Building a superpotential for the Hellmann pseudopotential, one function at a time

In the continuum in three dimensions, H = −½∇² + V(r) in atomic units, with V(r) = −1/r + 0.5e^(−0.1r)/r. Bound the lowest level E with ℓ = 0 and with ℓ = 1 by factorizing H. Errors are relative to the binding energy.

Bounds are rounded outwards (lower ones down, upper ones up). Errors come from the printed numbers, unless stated otherwise.

For ℓ = 0 and any φ(r), let A = d/dr − 1/r + φ. On reduced radial functions H = ½A†A + L, where L = V + ½(φ′ + 2φ/r − φ²), so E ≥ inf L (Barta), as A†A ≥ 0. If the solution of Au = 0 has a finite norm and energy, it gives the upper bound ⟨L⟩. Maximizing inf L is a convex problem. Of 27 candidate terms, each step adds the one that does best and can be rounded and proved in interval arithmetic, with near ties going to the shorter formula. A few of the others, picked by rank, are compared with it, using unrounded and uncertified optima. The tables give each step's bounds, L at a few radii, and the time to round and prove the lower bound. Errors are measured from the middle of the node count's interval.

1. Alone, a constant leaves an error of 1.1%. Using 1/(10 + r) instead would make it 12 times as large, and using e^(−0.1r) instead would make it 14 times as large. With φ = 0.51, L = −0.49/r − 0.13005 + 0.5e^(−0.1r)/r ≥ −0.1704, tightest at r ≈ 2.1. Here u = r exp(−0.51r).
2. Adding r/√(100 + r²) removes 98% of the error. That gain would be 98% as large with e^(−0.1r), 89% with 1/(10 + r) and under 1% with 1/r. With φ = 0.5004 + 0.03938r/√(100 + r²), L = −0.4996/r − 0.12520008 + 0.5e^(−0.1r)/r + 0.05907/√(100 + r²) − 0.019705752r/√(100 + r²) − 0.0007753922r²/(100 + r²) − 0.01969r²/(100 + r²)^(3/2) ≥ −0.168508, tightest at r ≈ 1.3 and 4.6. Here u = r exp(−0.5004r − 0.03938√(100 + r²)).
3. Adding r e^(−0.25r²) removes 55% of the error. That gain would be 87% as large with r/(4 + r²), 66% with r/√(1 + r²) and under 1% with 1/r. With φ = 0.50006 + 0.0402r/√(100 + r²) + 0.00017r e^(−0.25r²), φ′ = 4.02/(100 + r²)^(3/2) + 0.000085(2 − r²)e^(−0.25r²) and L ≥ −0.168487, tightest at r ≈ 1.9 and 5.0.

A validated node count gives −0.168469546 < E < −0.168469545.
step | lower | error | upper | error | L(0.3) | L(1.3) | L(2.6) | L(4.6) | L(9) | time
1 | −0.1704 | 1.1% | −0.168452 | 0.010% | −0.1460 | −0.1692 | −0.1702 | −0.1680 | −0.1619 | 5 ms
2 | −0.168508 | 0.023% | −0.168469486 | 0.000035% | −0.167813 | −0.168507 | −0.168486 | −0.168508 | −0.167918 | 30 ms
3 | −0.168487 | 0.010% | −0.168469498 | 0.000028% | −0.168445 | −0.168482 | −0.168480 | −0.168483 | −0.167988 | 70 ms

Refitting without one term multiplies the final unrounded error by ∞ (a constant), 72 (r/√(100 + r²)) and 2.4 (r e^(−0.25r²)). At step 2 the dual optimum (uncertified), the lowest-energy distribution that these terms can't rule out, puts probabilities 0.508 and 0.492 at r ≈ 1.26 and 4.60. Its ⟨r⟩ ≈ 2.90 and ⟨V⟩ ≈ −0.299 compare with the true 2.92 and −0.299.

For ℓ = 1, L = V + ½(φ′ + 4φ/r − φ²).

1. Alone, a constant leaves an error of 3.0%. Using 1/(20 + r) instead would make it 3.8 times as large, and using e^(−0.05r) instead would make it 4.7 times as large. With φ = 0.29, L = −0.42/r − 0.04205 + 0.5e^(−0.1r)/r ≥ −0.0666, tightest at r ≈ 7.1. Here u = r² exp(−0.29r).
2. Adding r/√(400 + r²) removes 94% of the error. That gain would be 99% as large with r/(400 + r²). With φ = 0.258 + 0.0858r/√(400 + r²), L = −0.484/r − 0.033282 + 0.5e^(−0.1r)/r + 0.2145/√(400 + r²) − 0.0221364r/√(400 + r²) − 0.00368082r²/(400 + r²) − 0.0429r²/(400 + r²)^(3/2) ≥ −0.06478, tightest at r ≈ 6.2 and 18. Here u = r² exp(−0.258r − 0.0858√(400 + r²)).
3. Adding r/√(25 + r²) removes 93% of the error. That gain would be 99.5% as large with 1/(10 + r). With φ = 0.25034 + 0.0811r/√(400 + r²) + 0.01032r/√(25 + r²), φ′ = 32.44/(400 + r²)^(3/2) + 0.258/(25 + r²)^(3/2) and L ≥ −0.0646643, tightest at r ≈ 6.3 and 14.

A validated node count gives −0.0646551935 < E < −0.0646551934.
step | lower | error | upper | error | L(2) | L(4.9) | L(8) | L(12) | L(20) | time
1 | −0.0666 | 3.0% | −0.064578 | 0.12% | −0.0474 | −0.0653 | −0.0665 | −0.0645 | −0.0597 | 8 ms
2 | −0.06478 | 0.19% | −0.06465440 | 0.0012% | −0.06219 | −0.06472 | −0.06474 | −0.06472 | −0.06477 | 40 ms
3 | −0.0646643 | 0.014% | −0.0646551866 | 0.000011% | −0.0646369 | −0.0646564 | −0.0646592 | −0.0646600 | −0.0645813 | 70 ms

At step 3 the dual optimum (uncertified), the lowest-energy distribution that these terms can't rule out, puts probabilities 0.018, 0.674 and 0.308 at r ≈ 1.35, 6.14 and 14.1. Its ⟨r⟩ ≈ 8.51 and ⟨V⟩ ≈ −0.107 compare with the true 8.49 and −0.107.

These factorizations alone put the excitation energy between 0.103805 and 0.103832.